⁵⁰Ca in the f7/2–p3/2–p1/2–f5/2 shell model with pairing and quadrupole forces, spin 2

⁵⁰Ca is modelled as ten neutrons outside an inert ⁴⁰Ca core, in the finite basis of the orbits 0f7/2, 1p3/2, 1p1/2 and 0f5/2 at ε = 0, 2.1, 4 and 6.5 MeV. They interact only through pairing of time-reversed states, with G = 0.4 MeV (so that a J = 0 pair in one orbit gains (j + ½)G), and the force −0.12 MeV·(r₁r₂/b²)² P₂(cos θ₁₂) between distinct nucleons, for oscillator orbitals of length b. Bound E, the lowest of the 1,935 levels with spin I = 2.

Bounds are rounded outwards (lower ones down, upper ones up). Gaps come from the printed numbers, and each set of other percentages is rounded to sum to 100%, counting any unlisted rest.

Some diagonal elements of the interaction V, in MeV:
f7/2–f7/2, J = 0, 2, 4, 6: −2.18, −0.27, 0.19, 0.19
f7/2–p3/2, J = 2…5: −0.36, 0.18, 0.12, 0.27
f7/2–p1/2, J = 3, 4: 0, 0
p3/2–p3/2, J = 0, 2: −1.29, 0.29
p3/2–p1/2, J = 1, 2: 0.49, 0.10
p1/2–p1/2, J = 0: −0.40
Between J = 0 pairs in f7/2, p3/2, p1/2, f5/2, V ≈ [−2.18, −1.74, −0.80, −1.47; −1.74, −1.29, −1.25, −1.10; −0.80, −1.25, −0.40, −1.27; −1.47, −1.10, −1.27, −1.76].

Average over all determinants of (f7/2)⁸ (p3/2)². Pair counts times means of the unrounded V are 28·0.0255 for f7/2–f7/2, 16·0.1080 for f7/2–p3/2 and 1·0.0287 for p3/2–p3/2. With Σε = 4.2, this centroid, taken without regard to spin, is 6.67.

H is the sum over 45 pairs of V + (ε₁ + ε₂)/9, whose lowest eigenvalues are at least −4.836 (J = 0), −0.842 (J = 2), −0.439 (J = 4) and −0.329 (J = 2). So E ≥ 45·(−4.836) ≥ −217.62. By Yang's bound one pair state holds at most 10·12/(2·20) = 3 pairs, so filling the multiplets gives E ≥ 3·(−4.836) + 15·(−0.842) + 27·(−0.439) ≥ −39.00.

Minimizing ⟨H⟩ over two-body density matrices that obey necessary conditions gives a lower bound. Coupled to good angular momentum, the matrix has 94 entries, with ⟨I²⟩ = 6 (which fixes the spin only on average). D, Q and G require ⟨O†O⟩ ≥ 0 for O = aa, a†a† and a†a, and T1 and T2 require ⟨O†O + OO†⟩ ≥ 0 for a†a†a† and a†a†a, in blocks labelled by the rank of O. Where a row's optimum clearly violates a block not yet imposed, one is named.
conditions | blocks, largest size | E ≥ | gap | violated eigenvalue | time
D | 7, 8 | −119.11 | 2322% | G(1): −6.3 | 30 ms
DQ | 14, 8 | −116.27 | 2270% | G(1): −4.0 | 60 ms
DG | 15, 13 | 1.33 | 84% | Q(2): −0.13 | 0.1 s
DQG | 22, 13 | 1.79 | 75% | T1(3/2): −0.089 | 0.1 s
+T1 | 31, 28 | 2.19 | 68% | T2(3/2): −0.038 | 0.3 s
+T2 | 41, 89 | 2.73 | 58% | – | 2 s
From above, diagonalization (15,585 states, 2 s) gives 5.83. So 2.73 ≤ E ≤ 5.83 MeV, with the lower bound from the +T2 row, whose own certificate isn't printed. Gaps to that upper bound are shares of 5.38 MeV, the depth of V's lowest eigenvalue.

In the trial state, the DQG certificate's squares make up its gap of 4.04 MeV (G 79%, Q 11%, D 10%). Of its 8 G blocks, these matter most. Listed, from unrounded values, are the lowest eigenvalue at the DQ optimum, the MeV lost if the block is dropped, its squares' value in the trial state, and the main transitions in its leading square.
block | eigenvalue | loss | value | transitions
(3) | −4.00 | 3.1 | 0.94 | 36% f7/2→f7/2, 35% p3/2→f7/2, 9% p1/2→f7/2
(1) | −4.00 | 2.7 | 1.02 | 41% f5/2→f5/2, 23% f5/2→f7/2, 12% p3/2→p3/2
(2) | −4.00 | 1.1 | 0.85 | 30% p3/2→f7/2, 16% f5/2→p1/2, 12% f5/2→p3/2
(4) | −2.37 | 0.88 | 0.26 | 46% f5/2→p3/2, 28% p1/2→f7/2, 11% p3/2→f7/2
(5) | −2.37 | 0.022 | 0.12 | 43% p3/2→f7/2, 24% f7/2→f7/2, 20% f5/2→f5/2

The orbits' occupations (uncertified), and the number of pairs in the fullest J = 0 state:
optimum | f7/2 | p3/2 | p1/2 | f5/2 | pairs
DQ | 4.00 | 2.00 | 1.00 | 3.00 | 26.29
DQG | 6.56 | 2.00 | 0.65 | 0.79 | 2.04
+T1 | 6.84 | 1.97 | 0.60 | 0.59 | 2.01
+T2 | 7.04 | 1.96 | 0.55 | 0.45 | 1.81
diagonalization | 7.54 | 1.88 | 0.39 | 0.18 | 1.08

The lowest level of each of these spins, with the same H, has these two lower bounds and upper bound:
I | DQG | +T2 | E ≤
0 | 1.53 | 2.45 | 2.61
2 | 1.79 | 2.73 | 5.83
4 | 2.57 | 4.00 | 7.79
6 | 3.87 | 6.19 | 9.65
8 | 5.72 | 9.28 | 12.76
10 | 8.28 | 13.32 | 15.41
Above the I = 0 level, I = 2 lies at 0.12 to 3.38, I = 4 lies at 1.39 to 5.34 and I = 6 lies at 3.58 to 7.20 MeV, and I = 8 and 10 lie above it too. A mixture of the I = 0 and 10 trial states has the same ⟨I²⟩ as I = 2 and an energy of at most 3.31, so no further positivity condition could lift that spin's bound above that energy.